A moment bootstrap for the spinless t–V model on the simple cubic lattice at n = 1/2

Spinless fermions move on an infinite three-dimensional lattice. The bond vectors, in the lattice basis, are (1,0,0), (0,1,0), (0,0,1). Each site has six bonds.

  H = Σ_bonds [−t T_ij + V q_i q_j],

with T_ij = c†_i c_j + h.c. and q_i = n_i − ½. Here t = 1 and V = 2. There are n = 1/2 fermions per site, and e is the ground-state energy per site. Which families of operators raise the lower bound on e most?

Bounds on e are rounded outwards (lower ones down, upper ones up), and a tiny safety margin can shift even round values. Gaps and percentages come from the rounded bounds.

For any operators O_a, the matrix ⟨O_a† O_b⟩ is positive semidefinite. The expectation values (moments) of a ground state averaged over the symmetries of H, particle–hole included, obey this. So the least energy of all symmetric moments that do, and that have the given density, is a lower bound, which a sum of squares certifies. Sites are named by position, so 100 is the site at (1,0,0). The equation of motion
  [c(111), H] = −[c(011) + c(101) + c(110) + c(112) + c(121) + c(211)] + 2 [q(011) + q(101) + q(110) + q(112) + q(121) + q(211)] c(111)
suggests which O to try.

Positive density matrices on single bonds, kept throughout, give e ≥ −4.5001. At that optimum the amplitudes g = ⟨c†_i c_j⟩ around a site have Σg² = 6 × 0.500² ≈ 1.500, above Pauli's limit ⟨n⟩(1 − ⟨n⟩) = 0.500 × 0.500 ≈ 0.250. Operators are taken from windows: those of radius 0 to 2, counted in bonds, around the sites 000 001 010 011 100 101 hold 6, 26 and 68 sites. Taking as O every c_i and c†_i in the largest window gives −2.5694. With windows of radius 0, 1 and 2 this bound is −3.0001, −2.6274 and −2.5694.

Upper bounds come from trial states. Uncorrelated sites, filled at random, have energy 0. A Hartree–Fock state in a doubled cell (densities that differ by up to 0.90 on equivalent sites) gives e ≤ −1.7739. Separate rods holding 13/18 of the bonds, in matrix-product states of bond dimension 50, give e ≤ −1.3690. A gap is the distance from a lower bound to −1.7739, relative to the energy 1.7739 gained over the uncorrelated sites.

Each round now tries every remaining family and keeps the best. One-site operators fill the window of radius 2, and the others that of radius 1, which has 44 bonds. Here a pair i, j is a bond; a triple i, j, k is any three connected sites; l is two bonds from i. Adjoints are included. The 7-site ρ is the density matrix of the sites 000 001 010 011 100 101 110. A ground state also has ⟨[H, O]⟩ = 0, which is tried for number-conserving O of low degree whose equation needs no new moments. Trials above a size limit were skipped. Each entry is the rise of the rounded lower bound, in percent of the distance 0.7955 from −2.5694 to the upper bound, and 0 stands for anything under 0.05.
family | new moments at first | round 1 | round 2
{n_i, c†_i c_j} | 73 | 43.2 | 3.1
c_i c_j | 26 | 0 | 0
q_i c_j | 64 | 93.0 | kept
c_i c_j c_k | 115 | 0 | 0
c†_i c_l | 154 | 0 | 0
q_i c_l | 208 | 0 | not tried
7-site ρ | 102 | 52.9 | 0
⟨[H, O]⟩ = 0 | 0 | no equations | no equations
Most of what 7-site ρ offered in round 1 is also supplied by q_i c_j. Most of what {n_i, c†_i c_j} offered in round 1 is also supplied by q_i c_j.

In the ladder each row adds to those above it. The last columns are some uncertified means at one optimum. Sums and limits use their unrounded values.
added | moments | largest matrix | seconds for this solve alone | lower bound | gap | T_ij | q_i q_j | Σg² | Pauli's limit
bonds only | 2 | 2 | <0.1 | −4.5001 | 154% | 1.000 | −0.250 | 1.500 | 0.250
c_i | 14 | 68 | <0.1 | −2.5694 | 45% | 0.356 | −0.250 | 0.191 | 0.250
q_i c_j | 78 | 156 | 0.5 | −1.8293 | 3.1% | 0.203 | −0.203 | 0.062 | 0.250
{n_i, c†_i c_j} | 147 | 157 | 0.9 | −1.8043 | 1.7% | 0.191 | −0.205 | 0.055 | 0.250
all the others at once | 812 | 337 | 19 | −1.7970 | 1.3% | 0.185 | −0.207 | 0.051 | 0.250

From the bound −1.8043 after round 2, leaving out c_i costs 0.4471; q_i c_j costs 0.4215; {n_i, c†_i c_j} costs 0.0250.

The gap 0.0231 of the best bound splits among the terms of H by the difference of their uncertified means:
term | coefficient per site | mean in the bound | in the best trial state | part of the gap
T_ij | −3 | 0.18489 | 0.16934 | 0.047
q_i q_j | 6 | −0.20704 | −0.21099 | −0.024

Result: −1.7970 ≤ e ≤ −1.7739, a gap of 1.3%.